Solvable potentials from below for a Coulomb-plus-quadratic potential in three dimensions

(a) A particle in three dimensions has H = −∇² + V with V = 4r² − 2/r (ħ²/2m = 1). E₀ < E₁ < … are its levels with angular momentum ℓ = 1. Bound the first levels from below, each by its own solvable potential, and enclose the spacing E₁ − E₀.
(b) As in (a), with V = 4r² − 6/r.

Bounds are rounded outwards (lower ones down, upper ones up). Percentages and bounds on E₁ − E₀ come from the rounded numbers as printed.

(a) Writing ψ = rYf(r), with Y a spherical harmonic, makes f a radial function in 5 dimensions, with ∇²f = f″ + 4f′/r and weight r⁴.

By the min–max principle, V ≥ V₀ + C everywhere puts each level at least C above the matching level of V₀. The best V₀ can differ for each n.

Level n = 0. The isotonic potential V₀ = 4r² − 11/(16r²) has levels eₙ = 2(4n + 9/2). Since
  r²(V − V₀ + 16/11) = 16r²/11 − 2r + 11/16 = (16/11)(r − 11/16)² ≥ 0
min–max gives E₀ ≥ 9 − 16/11 = 83/11.

Level n = 1. With the same comparison to V₀ = 4r² − 11/(16r²), min–max gives E₁ ≥ 17 − 16/11 = 171/11.

Level n = 2. With the same comparison to V₀ = 4r² − 11/(16r²), min–max gives E₂ ≥ 25 − 16/11 = 259/11.

Upper bounds. The eigenvalues of H on any two-dimensional subspace, its Ritz values, lie above E₀ and E₁ in turn. Take φ = r³ e^(−5r) and the orthogonal χ = (r − 11/10)φ. Matrix elements are taken as (g, Hh) = ∫(g′h′ + Vgh). Averaging over the normalized φ², ⟨rⁿ⁺¹⟩/⟨rⁿ⟩ = (n + 11)/10, so ⟨1/r²⟩ = 10/9, ⟨1/r⟩ = 1, ⟨r⟩ = 11/10, ⟨r²⟩ = 33/25, ⟨r³⟩ = 429/250 and ⟨r⁴⟩ = 3003/1250. Then
  (φ, Hφ) = ⟨4r² + 25 − 32/r + 9/r²⟩ = 132/25 + 25 − 32 + 10 = 207/25
  (φ, Hχ) = ⟨4r³ − 22r²/5 + 25r − 129/2 + 236/(5r) − 99/(10r²)⟩ = 858/125 − 726/125 + 55/2 − 129/2 + 236/5 − 11 = 32/125
  (χ, Hχ) = ⟨4r⁴ − 44r³/5 + 746r²/25 − 97r + 2553/20 − 1628/(25r) + 1089/(100r²)⟩ = 6006/625 − 9438/625 + 24618/625 − 1067/10 + 2553/20 − 1628/25 + 121/10 = 4569/2500
  ‖χ‖² = ⟨r² − 11r/5 + 121/100⟩ = 33/25 − 121/50 + 121/100 = 11/100
The Ritz values solve (E − 207/25)(E − 4569/275) = 4096/6875, so E₀ ≤ 3423/275 − √((1146/275)² + 4096/6875) < 8.21 and E₁ ≤ 3423/275 + √((1146/275)² + 4096/6875) < 16.69.

So 7.54 ≤ E₀ ≤ 8.21 and 15.54 ≤ E₁ ≤ 16.69, which gives 7.33 ≤ E₁ − E₀ ≤ 9.15. Numerically (not certified) the levels are 7.797, 16.043 and 24.202, so the lower bounds 7.54, 15.54 and 23.54 miss by 3.1%, 6.1% and 8.0% of the first spacing.

(b) Level n = 0. The isotonic potential V₀ = 4r² − 14/(9r²) has levels eₙ = 2(4n + 11/3). Since
  r²(V − V₀ + 29/5) = 29r²/5 − 6r + 14/9 = (29/5)(r − 15/29)² + 1/261 ≥ 0
min–max gives E₀ ≥ 22/3 − 29/5 = 23/15.

Level n = 1. The isotonic potential V₀ = 4r² − 2/r² has levels eₙ = 2(4n + 3). Since
  r²(V − V₀ + 9/2) = 9r²/2 − 6r + 2 = (9/2)(r − 2/3)² ≥ 0
min–max gives E₁ ≥ 14 − 9/2 = 19/2.

Level n = 2. With the same comparison to V₀ = 4r² − 2/r², min–max gives E₂ ≥ 22 − 9/2 = 35/2.

Upper bounds. Take φ = r^(3/2) e^(−4r) and the orthogonal χ = (r − 1)φ. Averaging over the normalized φ², ⟨rⁿ⁺¹⟩/⟨rⁿ⟩ = (n + 8)/8, so ⟨1/r²⟩ = 32/21, ⟨1/r⟩ = 8/7, ⟨r⟩ = 1, ⟨r²⟩ = 9/8, ⟨r³⟩ = 45/32 and ⟨r⁴⟩ = 495/256. Then
  (φ, Hφ) = ⟨4r² + 16 − 18/r + 9/(4r²)⟩ = 9/2 + 16 − 144/7 + 24/7 = 47/14
  (φ, Hχ) = ⟨4r³ − 4r² + 16r − 38 + 87/(4r) − 9/(4r²)⟩ = 45/8 − 9/2 + 16 − 38 + 174/7 − 24/7 = 31/56
  (χ, Hχ) = ⟨4r⁴ − 8r³ + 20r² − 58r + 265/4 − 51/(2r) + 9/(4r²)⟩ = 495/64 − 45/4 + 45/2 − 58 + 265/4 − 204/7 + 24/7 = 681/448
  ‖χ‖² = ⟨r² − 2r + 1⟩ = 9/8 − 2 + 1 = 1/8
The Ritz values solve (E − 47/14)(E − 681/56) = 961/392, so E₀ ≤ 869/112 − √((493/112)² + 961/392) < 3.1 and E₁ ≤ 869/112 + √((493/112)² + 961/392) < 12.5.

So 1.5 ≤ E₀ ≤ 3.1 and 9.5 ≤ E₁ ≤ 12.5, which gives 6.4 ≤ E₁ − E₀ ≤ 11.0. Numerically (not certified) the levels are 2.85, 11.87 and 20.44, so the lower bounds 1.5, 9.5 and 17.5 miss by 15%, 26% and 33% of the first spacing.